Anharmonic zero-point energy of FAgCl⁻

In dimensionless normal coordinates q ∈ ℝ⁴, without rotational and Coriolis terms, model FAgCl⁻ by H = Σωᵢ(pᵢ² + qᵢ²)/2 + V₃ + V₄ + 0.03Σqᵢ⁶, with pᵢ = −i∂ᵢ. In cm⁻¹, ω₁ = 442 (Ag–F stretch), ω₂ = 276 (Ag–Cl stretch), ω₃ = 108 (bend) and ω₄ = 108 (bend), and

V₃ = −26q₁³ − 17q₁²q₂ + 8.4q₁q₂² + 16(q₁q₃² + q₁q₄²) − 13q₂³ + 2.5(q₂q₃² + q₂q₄²),
V₄ = 2q₁⁴ + 0.88q₁²q₂² − 4.6(q₁²q₃² + q₁²q₄²) + 0.9q₂⁴ − 0.76(q₂²q₃² + q₂²q₄²) + 0.37(q₃⁴ + q₄⁴) + 0.74q₃²q₄².

These are the leading terms, rounded, of a fit to B3LYP/def2-TZVPPD gradients, and the sextic wall is added by hand. Bound the lowest eigenvalue E. All claims are about this model, not about experiment.

Bounds, including any figure marked "at least", are rounded outwards (lower ones down, upper ones up), and the threshold for t is rounded up. Widths and percentages come from the printed numbers.

The wall is needed. Without it, the potential along q = t(1, 0, 1, 0) is 275t² − 10t³ − 2.23t⁴, negative beyond t = 9.09, so a wave packet moved out there has arbitrarily low energy.

The harmonic ground state has energy 467, plus ¾(2 + 0.9 + 0.74) + ¼(0.88 − 9.2 − 1.52 + 0.74) = 0.455 from V₄ and 0.225 from the wall. So E ≤ 467.68. At second order, V₃'s mean slopes lower this by 18.8²/884 + 25.5²/552 = 1.578, and its three-quantum states by 0.816 (0.382 from q₁³). The result, 465.286, is no bound.

For polynomials Wᵢ(q), ‖(∂ᵢ + Wᵢ)ψ‖² ≥ 0 says that pᵢ² ≥ ∂ᵢWᵢ − Wᵢ². So E ≥ L if the potential plus Σωᵢ(∂ᵢWᵢ − Wᵢ²)/2 − L is a sum of squares. A semidefinite program finds W and Gram matrices of sizes 16, 8, 8 and 3, which are then made exact and checked. The slack is the distance from L to the best upper bound, 465.307, relative to the 2.37 by which the harmonic state lies above that.

terms in Wᵢ | coefficients | L | slack | time
linear | 8 | 320.7 | 6100% | 100 ms
linear, and qᵢ², qᵢ³ | 14 | 433.8 | 1330% | 100 ms
any quadratic (without qᵢ³) | 22 | 411.0 | 2290% | 200 ms
cubic in qᵢ and one other mode | 42 | 465.07 | 10% | 100 ms
any cubic | 48 | 465.12 | 7.9% | 200 ms

Ritz's method gives E ≤ 466.119 with up to 2 quanta (15 states), 465.310 with up to 4 quanta (70 states) and 465.307 with up to 6 quanta (210 states). Up to 14 quanta change none of these digits.

The last certificate's largest terms are

W₁ ≈ 0.996q₁ − 0.059q₁² − 0.041 − 0.027q₁q₂ + 0.024q₃²
W₂ ≈ q₂ − 0.061 − 0.047q₂² + 0.019q₁q₂ − 0.019q₁²
W₃ ≈ 0.998q₃ + 0.05q₁q₃ − 0.02q₁²q₃ + 0.018q₂q₃ + 0.004q₁q₂q₃
W₄ ≈ 0.998q₄ + 0.05q₁q₄ − 0.02q₁²q₄ + 0.018q₂q₄ + 0.004q₁q₂q₄

To first order, −26q₁³ calls for 3·(−26)/1326 = −0.059 as the coefficient of q₁² in W₁; the optimum has −0.059. The dual program is a relaxation: it minimizes the energy over moments of q that obey just these inequalities. The next table gives the fall in L when one Wᵢ alone is kept linear, and uncertified moments for linear W / cubic W / the best Ritz state.

mode | loss | ⟨q⟩ | ⟨q²⟩ | ⟨q⁴⟩
1 (442) | 38 | −0.025 / 0.043 / 0.043 | 0.818 / 0.510 / 0.509 | 29.10 / 0.75 / 0.79
2 (276) | 16 | 0.047 / 0.092 / 0.092 | 0.649 / 0.512 / 0.512 | 17.96 / 0.78 / 0.80
3 (108) | 0.13 | 0 | 0.747 / 0.503 / 0.502 | 26.25 / 0.77 / 0.75
4 (108) | 0.13 | 0 | 0.747 / 0.503 / 0.502 | 26.25 / 0.77 / 0.75

Of the first row's slack, the second row (one-mode terms) removes 78%, and the fourth (those and pairs of modes) 99.84%. For this model of FAgCl⁻, 465.12 ≤ E ≤ 465.307, a width of 0.040% of E. The harmonic value 467 is too high by at least 1.6, and the second-order one is not excluded. With the wall raised from 0.03, the same methods give [465.43, 465.78] (width 0.35) at 0.09 and [466.41, 467.35] (width 0.94) at 0.3.

Gaps and ratios use the printed bounds unless stated. Intermediate decimals and uncertified values are each rounded from full precision. The final lower bound is the row 'any cubic', and needs its whole certificate, not just the terms printed.